An off-centre donor in a flat parabolic wire

The confinement has ω_x = 1. In effective atomic units and without spin, H = ½p² + ½(x − 0.5)² − 1/r. Enclose E, the second level with odd parity under y → −y, in the 2D continuum.

Bounds, including intermediate ones, are rounded outwards (lower ones down, upper ones up). Gaps and percentages come from the printed numbers.

Expanded, H = H₀ − 1/r with H₀ = ½p² + ½x² − ½x + 0.125. Its normal modes have Ω = 1 along x, and motion along y is free. So its spectrum in the sector starts at E₀ = 0.5.

Dropping the harmonic terms leaves the Coulomb level n = 5/2, so E ≥ −2/25. Giving 0.24p² to the attraction puts its level n = 5/2 at −0.08/0.48. Then H₀ − 0.24p² starts at 0.5·√0.52 ≥ 0.3605. Together, E ≥ 0.1938.

To prove E ≥ ε, show that H − ε has at most one negative eigenvalue. For a share t of the kinetic energy, write H − ε = [t(p² + λ²)/2 − 1/r] + W. The bracket is diagonal in the Sturmians, which are Coulomb functions with the common exponent λ and ⟨1/r⟩ = 1. Its entries are tλn − 1, with n = radial nodes + |m| + ½, so only the first few are negative. If W ≥ 0, then W ≥ WP(PWP)⁻¹PW for any projector P (Aronszajn), and with P on a few Sturmians that leaves a finite matrix.

Now P takes all Sturmians with n ≤ N. The upper bound is Rayleigh–Ritz's in the same shells, with its own λ, and both are checked in interval arithmetic.
N | functions | λ | t | lower | upper | gap/binding | seconds, given λ
5/2 | 3 | 0.8 | 0.47 | 0.21 | 1.6 | 14 | 0.01
7/2 | 6 | 1.2 | 0.24 | 0.26 | 1.06 | 7.8 | 0.01
11/2 | 15 | 1.2 | 0.19 | 0.313 | 0.71 | 3.9 | 0.01
15/2 | 28 | 1.2 | 0.16 | 0.343 | 0.57 | 2.2 | 0.02
21/2 | 55 | 1.5 | 0.097 | 0.365 | 0.468 | 1.0 | 0.02
29/2 | 105 | 1.5 | 0.09 | 0.375 | 0.423 | 0.47 | 0.03
41/2 | 210 | 2.5 | 0.034 | 0.382 | 0.4037 | 0.21 | 0.08
57/2 | 406 | 2.5 | 0.032 | 0.3919 | 0.3982 | 0.061 | 0.3
73/2 | 666 | 3 | 0.0219 | 0.3959 | 0.3974 | 0.015 | 2
The binding energy obeys 0.1026 ≤ E₀ − E ≤ 0.1041, and relative gaps use its lower end. The earlier lower bounds fall short of the best upper one by 465% (free atom) and 198% (shared kinetic energy).

Keeping only the lowest angular momenta, at N = 41/2 and the same λ, with t searched afresh:
max abs(m) | its weight in ψ at N = 73/2 (uncertified) | lower | upper
1 | 0.3581 | 0.02 | 1.6
2 | 0.0113 | 0.12 | 1.27
3 | 0.2285 | 0.21 | 0.93
4 | 0.0181 | 0.25 | 0.81
5 | 0.1444 | 0.29 | 0.68

The best Ritz function's moments (uncertified) are ⟨1/r⟩ ≈ 0.193, ⟨x²⟩ ≈ 0.735, ⟨y²⟩ ≈ 59.3 and ⟨x⟩ ≈ 0.488.

Other levels, bounded the same way:
sector | level | lower | upper | level − E ≥ | ≤
even in y | 1 | −1.80430 | −1.80429 | −2.20170 | −2.20019
odd in y | 1 | 0.16682 | 0.16683 | −0.23058 | −0.22907

Varying a factor on the confining frequencies:
factor | E₀ | binding at least | at most
0.3 | 0.15 | 0.09682 | 0.09685
0.7 | 0.35 | 0.1010 | 0.1027
1 | 0.5 | 0.1026 | 0.1041